Weighted cluster bounds for the Kondo lattice model on the honeycomb lattice at n = 1

Spin-½ electrons move on an infinite two-dimensional lattice with sites A and B in each cell. Each site i also has a localized spin ½, labelled i′. Each cell's bonds, with the far end's cell offset in brackets, are A–B, B–A(1,0), B–A(0,1). Each site has three bonds.

  H = −Σ_bonds t T_ij + Σ_sites J_K S_i·S_i′,

with T_ij = Σ_σ (c†_iσ c_jσ + h.c.) and S_i the spin at i. Here t = 1 and J_K = 1. There is n = 1 electron per site, and e is the ground-state energy per site. How well do clusters of 2 to 6 sites, and stars, bound e from below?

Bounds are rounded outwards (lower ones down, upper ones up), and levels are rounded down unless marked “about”. Gaps and percentages come from the printed numbers.

Single bonds. Sharing each site's terms equally among its bonds writes H as a sum of two-site operators h.
  3 per cell: h = −T_12 + (1/3)(S_1·S_1′ + S_2·S_2′). With N = 0 to 4 electrons the lowest levels are 0, −1/12 − (1/6)√43 ≥ −1.1763, −2.0248, −1/12 − (1/6)√43 ≥ −1.1763 and 0.
The minima add, so e ≥ 3 × (−2.0248)/2 = −3.0372.

Stars. Give each site its own terms and half of each of its bonds. Its neighbours then enter through a single orbital 2, with hopping ½√(Σt²).
  Σt² = 3 × 1², so h = −√0.75 T_12 + S_1·S_1′, with lowest levels 0, −0.375 − 0.125√57 ≥ −1.3188, −1.8054, −0.375 − 0.125√57 ≥ −1.3188 and 0 for N = 0 to 4.
So e ≥ 2 × (−1.8054)/2 = −1.8054.

Upper bounds come from trial states. Uncorrelated sites, filled at random so as to minimize just the on-site terms, have energy −0.75. A Fermi sea among frozen local spins (hardly any net spin) gives e ≤ −1.6005. Separate strips holding 13/15 of the bonds, in matrix-product states of bond dimension 120, give e ≤ −1.5369. A gap is the distance from a lower bound to −1.6005, relative to the energy −0.75 + 1.6005 = 0.8505 gained over the uncorrelated sites.

Anderson's clusters. Averaging a ground state over the lattice's symmetries keeps its energy and gives equivalent terms equal means. All sites are equivalent. So if a cluster operator h has the same total coefficient, for each type of term, as one cell of H, then 2e = ⟨h⟩, which is at least the lowest level λ of h over all sectors of particle number and Sᶻ. Particle–hole symmetry makes a chemical potential unnecessary. A cluster's means refer to the lowest state of h, or to a mixture if there are several. The table gives the lower bound on e when each total is shared equally, and when the shares are optimized. Sites are named by position, so B10 is site B of cell (1,0).
row | sites | shape | bonds | largest sector | equal weights | optimized | gap | seconds
(a) | A00 B00 A01 | path | 2 | 56 | −2.3276 | −2.1780 | 68% | <0.1
(b) | A00 B00 A01 A10 | star | 3 | 346 | −2.0473 | −1.8054 | 24% | 0.2
(c) | A01 B01 A10 B10 A11 | path | 4 | 2252 | −2.1832 | −2.0722 | 55% | 1
(d) | A00 B00 A01 B01 A10 | tree | 4 | 2252 | −2.1169 | −1.8054 | 24% | 2
(e) | B00 A01 B01 A10 B10 A11 | 6-ring | 6 | 15184 | −2.0527 | −2.0527 | 53% | 21
(f) | A01 B01 A02 B10 A11 B11 | tree | 5 | 15184 | −2.0203 | −1.8048 | 24% | 56
With equal weights (c), (d) and (e) each lose to some smaller cluster. Optimized, (b) with 4 sites beats every equal-weight row. At equal size, optimized (f) beats (e) despite having fewer bonds.

Number the sites as listed, from 1. Row (a) has bonds 12 23. Its optimized weights round to
  h = −3(T_12 + T_23)/2 + 2 S_2·S_2′.
With 0, 1, 2, … electrons the lowest levels are about 0.00, −3.00, −4.356, −4.356, −4.356, −3.00, 0.00. The proved minimum gives e ≥ −4.3559/2 ≥ −2.1780.

Row (b) has bonds 12 23 24. In its certificate, h is the sum over rows of the coefficient times the average of the operators.
operators | equal share | mean at equal shares (uncertified) | optimized coefficient, rounded
S_i·S_i′, total 2:
  S_1·S_1′, S_3·S_3′, S_4·S_4′ | 3/4 | −0.45 | 0
  S_2·S_2′ | 1/4 | −0.07 | 2
The terms that leave no choice add −3(T_12 + T_23 + T_24)/3.
The levels are about 0.00, −2.64, −3.611, −3.611, −3.611, −3.611, −3.611, −2.64, 0.00. The proved minimum gives e ≥ −3.6108/2 = −1.8054. Equal weights let ⟨S_2·S_2′⟩ exceed ⟨S_1·S_1′⟩ by 0.38, and the optimum brings both to about −0.17.

Reweighting (b) gains 0.2419, or 54% of its gap at equal weights.

The gap 0.2049 of (b) splits among the terms of H by the difference of their uncertified means:
term | coefficient per site | mean in the bound | in the best trial state | part of the gap
T_ij | −1.5 | 1.091 | 1.034 | 0.086
S_i·S_i′ | 1 | −0.169 | −0.050 | 0.119

Result: −1.8048 ≤ e ≤ −1.6005, a gap of 24%. The lower bound comes from row (f), by a separate certificate that is not shown.